Sharing out the kinetic energy in LiH₄⁶⁺ as a piece of the simple cubic lattice

Nuclei 1–5, of charges 3, 1, 1, 1, 1, are fixed at (0,0,1), (1,0,0), (1,0,1), (1,1,1) and (2,1,1), in units of 0.6. An electron in ℝ³, at distances r₁, …, r₅ from them, has H = −½Δ − 3/r₁ − 1/r₂ − 1/r₃ − 1/r₄ − 1/r₅ in atomic units. How well do fragments of fewer than 5 nuclei bound its ground energy E from below?

Bounds are rounded outwards (lower ones down, upper ones up). Gaps, and the percentages of them closed, come from the printed bounds.

The point group is C₁, and no two sites are equivalent. The distances are
site | to 1 | to 2 | to 3 | to 4 | to 5
1 | 0 | 0.849 | 0.6 | 0.849 | 1.34
2 | 0.849 | 0 | 0.6 | 0.849 | 1.04
3 | 0.6 | 0.6 | 0 | 0.6 | 0.849
4 | 0.849 | 0.849 | 0.6 | 0 | 0.6
5 | 1.34 | 1.04 | 0.849 | 0.6 | 0

If H is an average of Hamiltonians with charges on fewer sites, E is at least the average of their ground energies, since H's ground state is a trial state for each of these fragments. Single atoms do best with charge 7 each and the weights 3/7, 1/7, 1/7, 1/7 and 1/7, which gives E ≥ −24.5. For more sites, a search with linear programs picks weights, and charges in steps of 0.5. Beyond pairs it skips some sets of sites, favouring the most spread out. Pairs are certified in spheroidal coordinates, larger fragments by Birman–Schwinger.

With nearest-neighbour pairs:
−½Δ − 5/r₁ − 1/r₃ (sites 0.6 apart) ≥ −14.18, weight 2/5
−½Δ − 5/r₁ − 1.5/r₃ ≥ −15.05, weight 1/5
−½Δ − 5/r₂ − 1.5/r₃ (sites 0.6 apart) ≥ −15.05, weight 1/5
−½Δ − 5/r₄ − 5/r₅ (sites 0.6 apart) ≥ −22.78, weight 1/5
The charges add up: (2/5)(5) + (1/5)(5) = 3 on {1}; (1/5)(5) = 1 on {2}; (2/5)(1) + (1/5)(1.5) + (1/5)(1.5) = 1 on {3}; (1/5)(5) = 1 on {4}; (1/5)(5) = 1 on {5}. So E ≥ −(2/5)(14.18) − (1/5)(15.05) − (1/5)(15.05) − (1/5)(22.78) ≥ −16.25.

With all pairs:
−½Δ − 3.5/r₁ − 3.5/r₂ (sites 0.849 apart) ≥ −11.22, weight 8/49
−½Δ − 3/r₁ − 3.5/r₃ (sites 0.6 apart) ≥ −11.87, weight 2/7
−½Δ − 3.5/r₁ − 3.5/r₄ (sites 0.849 apart) ≥ −11.22, weight 8/49
−½Δ − 3.5/r₁ − 3.5/r₅ (sites 1.34 apart) ≥ −9.11, weight 6/49
−½Δ − 4/r₁ − 4/r₅ ≥ −11.29, weight 1/7
−½Δ − 3.5/r₂ − 3.5/r₄ (sites 0.849 apart) ≥ −11.22, weight 6/49
The charges add up: (8/49)(3.5) + (2/7)(3) + (8/49)(3.5) + (6/49)(3.5) + (1/7)(4) = 3 on {1}; (8/49)(3.5) + (6/49)(3.5) = 1 on {2}; (2/7)(3.5) = 1 on {3}; (8/49)(3.5) + (6/49)(3.5) = 1 on {4}; (6/49)(3.5) + (1/7)(4) = 1 on {5}. So E ≥ −(8/49)(11.22) − (2/7)(11.87) − (8/49)(11.22) − (6/49)(9.11) − (1/7)(11.29) − (6/49)(11.22) ≥ −11.16.

With triples:
−½Δ − 3/r₁ − 2/r₂ − 2/r₄ (sites 0.849, 0.849, 0.849 apart) ≥ −9.75, weight 1/2
−½Δ − 3/r₁ − 2/r₃ − 2/r₅ (sites 0.6, 1.34, 0.849 apart) ≥ −9.83, weight 1/2
The charges add up: (1/2)(3) + (1/2)(3) = 3 on {1}; (1/2)(2) = 1 on {2}; (1/2)(2) = 1 on {3}; (1/2)(2) = 1 on {4}; (1/2)(2) = 1 on {5}. So E ≥ −(1/2)(9.75) − (1/2)(9.83) ≥ −9.79.

With quadruples:
−½Δ − 3/r₁ − 1.5/r₂ − 1/r₃ − 2/r₅ (sites 0.849, 0.6, 1.34, 0.6, 1.04, 0.849 apart) ≥ −9.86, weight 2/5
−½Δ − 3/r₁ − 2/r₂ − 2/r₄ (sites 0.849, 0.849, 0.849 apart) ≥ −9.75, weight 1/5
−½Δ − 3/r₁ − 1.5/r₃ − 1.5/r₄ − 0.5/r₅ (sites 0.6, 0.849, 1.34, 0.6, 0.849, 0.6 apart) ≥ −9.55, weight 2/5
The charges add up: (2/5)(3) + (1/5)(3) + (2/5)(3) = 3 on {1}; (2/5)(1.5) + (1/5)(2) = 1 on {2}; (2/5)(1) + (2/5)(1.5) = 1 on {3}; (1/5)(2) + (2/5)(1.5) = 1 on {4}; (2/5)(2) + (2/5)(0.5) = 1 on {5}. So E ≥ −(2/5)(9.86) − (1/5)(9.75) − (2/5)(9.55) ≥ −9.72.

All 5 nuclei together, with 8 Sturmian shells each, give −9.628 ≤ E ≤ −9.562 in 1.1 s. Gaps are measured from −9.562.
fragments | site sets tried | lower | gap/(−E) | previous gap closed | added time
atoms | 5 | −24.5 | 156% | – | –
nearest-neighbour pairs | 4 | −16.25 | 70% | 55% | 0.4 s
all pairs | 10 | −11.16 | 17% | 76% | 0.2 s
triples | 7 | −9.79 | 2.4% | 86% | 8.8 s
quadruples | 4 | −9.72 | 1.7% | 31% | 25 s

By weight, the chosen pairs are 0.908 apart, against 0.818 over all 10 pairs. Searching again without one pair takes −11.16 to −11.92 for {1,5}, −11.86 for {1,2}, −11.86 for {1,4}, −11.57 for {1,3} and −11.16 for {2,4}. The pair bound lets each fragment choose its own state, with these uncertified moments:
state | ⟨−½Δ⟩ | ⟨1/r⟩ at 1 | ⟨1/r⟩ at 2 | ⟨1/r⟩ at 3 | ⟨1/r⟩ at 4 | ⟨1/r⟩ at 5
{1,2}, charges 3.5, 3.5 | 5.84 | 2.44 | 2.44 | – | – | –
{1,3}, charges 3, 3.5 | 6.67 | 2.50 | – | 3.15 | – | –
{1,4}, charges 3.5, 3.5 | 5.84 | 2.44 | – | – | 2.44 | –
{1,5}, charges 3.5, 3.5 | 5.37 | 2.07 | – | – | – | 2.07
{1,5}, charges 4, 4 | 7.16 | 2.30 | – | – | – | 2.30
{2,4}, charges 3.5, 3.5 | 5.84 | – | 2.44 | – | 2.44 | –
all 5 | 4.6 | 2.82 | 1.40 | 1.97 | 1.44 | 0.909
On average they pay 6.21 of kinetic energy for 17.4 of attraction, where the real state pays 4.6 for 14.2.